A moment bootstrap for the Hubbard model on the stacked Lieb lattice at n = 4/9

Spin-½ electrons move on an infinite three-dimensional lattice with sites A, B and C in each cell. Each cell's bonds, with the far end's cell offset in brackets, are of three types:
  α: A–B, A–C, B–A(1,0,0), C–A(0,1,0), with t = 1
  β (between layers): A–A(0,0,1), with t = 0.25
  γ (between layers): B–B(0,0,1), C–C(0,0,1), with t = 0.25
Coordination numbers are 6 for A, and 4 for B and C.

  H = −Σ_bonds t T_ij + Σ_sites U d_i,

with T_ij = Σ_σ (c†_iσ c_jσ + h.c.), n_i = n_i↑ + n_i↓ and d_i = n_i↑ n_i↓. Here U = 3. There are n = 4/9 electrons per site, or 4/3 per cell, and e is the ground-state energy per site. Which families of operators raise the lower bound on e most?

Bounds on e are rounded outwards (lower ones down, upper ones up). Gaps and percentages come from the rounded bounds.

For any operators O_a, the matrix ⟨O_a† O_b⟩ is positive semidefinite. The expectation values (moments) of a ground state averaged over the symmetries of H obey this. So the least energy of all symmetric moments that do, and that have the given density, is a lower bound, which a sum of squares certifies. Sites are named by position, so B100 is site B of cell (1,0,0). The equations of motion
  [c↑(A111), H] = −[c↑(B011) + c↑(C101) + c↑(B111) + c↑(C111)] − 0.25 [c↑(A110) + c↑(A112)] + 3 n↓(A111) c↑(A111),
  [c↑(B001), H] = −0.25 [c↑(B000) + c↑(B002)] − [c↑(A001) + c↑(A101)] + 3 n↓(B001) c↑(B001)
suggest which O to try.

Positive density matrices on single bonds, kept throughout, give e ≥ −1.4479. At that optimum the amplitudes g = ⟨c†_i↑ c_j↑⟩ around site A have Σg² = 4 × 0.2335² + 2 × 0.2439² ≈ 0.337, above Pauli's limit ⟨n↑⟩(1 − ⟨n↑⟩) = 0.2892 × 0.7108 ≈ 0.206. Operators are taken from windows: those of radius 0 to 3, counted in bonds, around the sites B000 B001 hold 2, 8, 26 and 56 sites. Taking as O every c_i and c†_i in the largest window gives −1.0558. That optimum has Σg² = 4 × 0.1903² + 2 × 0.0619² ≈ 0.153. The site is empty, spin up, spin down or doubly occupied with probabilities 0.339, 0.3305, 0.3305 and 0, for which Cauchy–Schwarz allows 0.3305(√0.339 + √0)² ≈ 0.112, so no state has these moments. Adding b_iσ = (2n_i,−σ − 1)c_iσ gives −0.9754. With windows of radius 0, 1, 2 and 3 this bound is −1.4479, −1.2653, −0.9994 and −0.9754.

Upper bounds come from trial states. Uncorrelated sites, filled at random so as to minimize just the on-site terms, have energy 0. A Hartree–Fock state with no appreciable local spins and about equal densities on equivalent sites gives e ≤ −0.8579. Separate rods holding 11/21 of the bonds, in matrix-product states of bond dimension 50, give e ≤ −0.8131. A gap is the distance from a lower bound to −0.8579, relative to the energy 0.8579 gained over the uncorrelated sites.

Each round now tries every remaining family and keeps the best. One-site operators fill the window of radius 2, and the others that of radius 1, which has 9 bonds. Here a pair i, j is a bond; a triple i, j, k is any three connected sites; l is two bonds from i; ñ_i = n_i − 1; S is the spin. Adjoints and all spin components are included. The 4-site ρ is the density matrix of the sites A000 B000 A001 B001. A ground state also has ⟨[H, O]⟩ = 0, which is tried for number-conserving O of low degree whose equation needs no new moments. Trials above a size limit were skipped. Each entry is the rise of the rounded lower bound, in percent of the distance 0.1175 from −0.9754 to the upper bound, and 0 stands for anything under 0.05.
family | new moments at first | round 1 | round 2 | round 3 | round 4
{n_i, n_i², S_i, c†_i c_j} | 300 | 0.1 | 0 | 0 | not tried
{c_i c_i, c_i c_j} | 94 | 0 | 0 | 0 | 0
ñ_i c_j | 295 | 4.9 | 1.2 | 0.7 | kept
S_i c_j | 319 | 11.0 | kept | kept | kept
c†_i c_j c_j | 294 | 0.7 | 0.7 | 0.3 | not tried
S_i b_j | 319 | 6.3 | 1.3 | kept | kept
ñ_i ñ_j c_k | 1242 | 0 | not tried | not tried | not tried
c†_i c_l | 74 | 0 | 0 | 0 | 0
4-site ρ | 478 | 0.1 | 0.2 | 0 | not tried
⟨[H, O]⟩ = 0 | 0 | 0.5 | 0.6 | 0.4 | 0.5
Most of what S_i b_j offered in round 1 is also supplied by S_i c_j. Most of what ñ_i c_j offered in round 1 is also supplied by S_i c_j.

In the ladder each row adds to those above it. The last columns are some uncertified means at one optimum. Sums and limits use their unrounded values.
added | moments | largest matrix | seconds for this solve alone | lower bound | gap | T_ij on α | T_ij on β | T_ij on γ | S_i·S_j on α | S_i·S_j on β | Σg² | its Cauchy–Schwarz limit
bonds only | 30 | 4 | <0.1 | −1.4479 | 69% | 0.934 | 0.976 | 0.755 | −0.002 | −0.112 | 0.337 | 0.145
c_i | 111 | 56 | 0.1 | −1.0558 | 23% | 0.761 | 0.247 | 0.122 | −0.016 | −0.108 | 0.153 | 0.112
b_i | 302 | 112 | 0.8 | −0.9754 | 14% | 0.729 | 0.185 | 0.115 | −0.080 | −0.175 | 0.137 | 0.174
S_i c_j | 621 | 130 | 2 | −0.9625 | 12% | 0.730 | 0.205 | 0.134 | −0.045 | −0.009 | 0.138 | 0.186
S_i b_j | 1002 | 148 | 4 | −0.9610 | 12% | 0.731 | 0.205 | 0.128 | −0.041 | −0.009 | 0.139 | 0.188
ñ_i c_j | 1387 | 166 | 7 | −0.9602 | 12% | 0.730 | 0.204 | 0.130 | −0.039 | −0.012 | 0.139 | 0.188
⟨[H, O]⟩ = 0 | 1387 | 166 | 6 | −0.9596 | 12% | 0.731 | 0.193 | 0.134 | −0.038 | −0.011 | 0.138 | 0.190

From the bound −0.9596 after round 4, leaving out c_i costs 0.2929; b_i costs 0.0616; S_i c_j costs 0.0055; ñ_i c_j costs 0.0009; S_i b_j costs 0.0008; ⟨[H, O]⟩ = 0 costs 0.0006.

The gap 0.1017 of the best bound splits among the terms of H by the difference of their uncertified means:
term | coefficient per site | mean in the bound | in the best trial state | part of the gap
d_i on A | 1 | 0.03547 | 0.09273 | 0.0573
d_i on B and C | 2 | 0.00919 | 0.03279 | 0.0472
T_ij on α bonds | −4/3 | 0.73131 | 0.72954 | 0.0024
T_ij on β bonds | −1/12 | 0.19270 | 0.23337 | −0.0034
T_ij on γ bonds | −1/6 | 0.13379 | 0.14434 | −0.0018

Result: −0.9596 ≤ e ≤ −0.8579, a gap of 12%.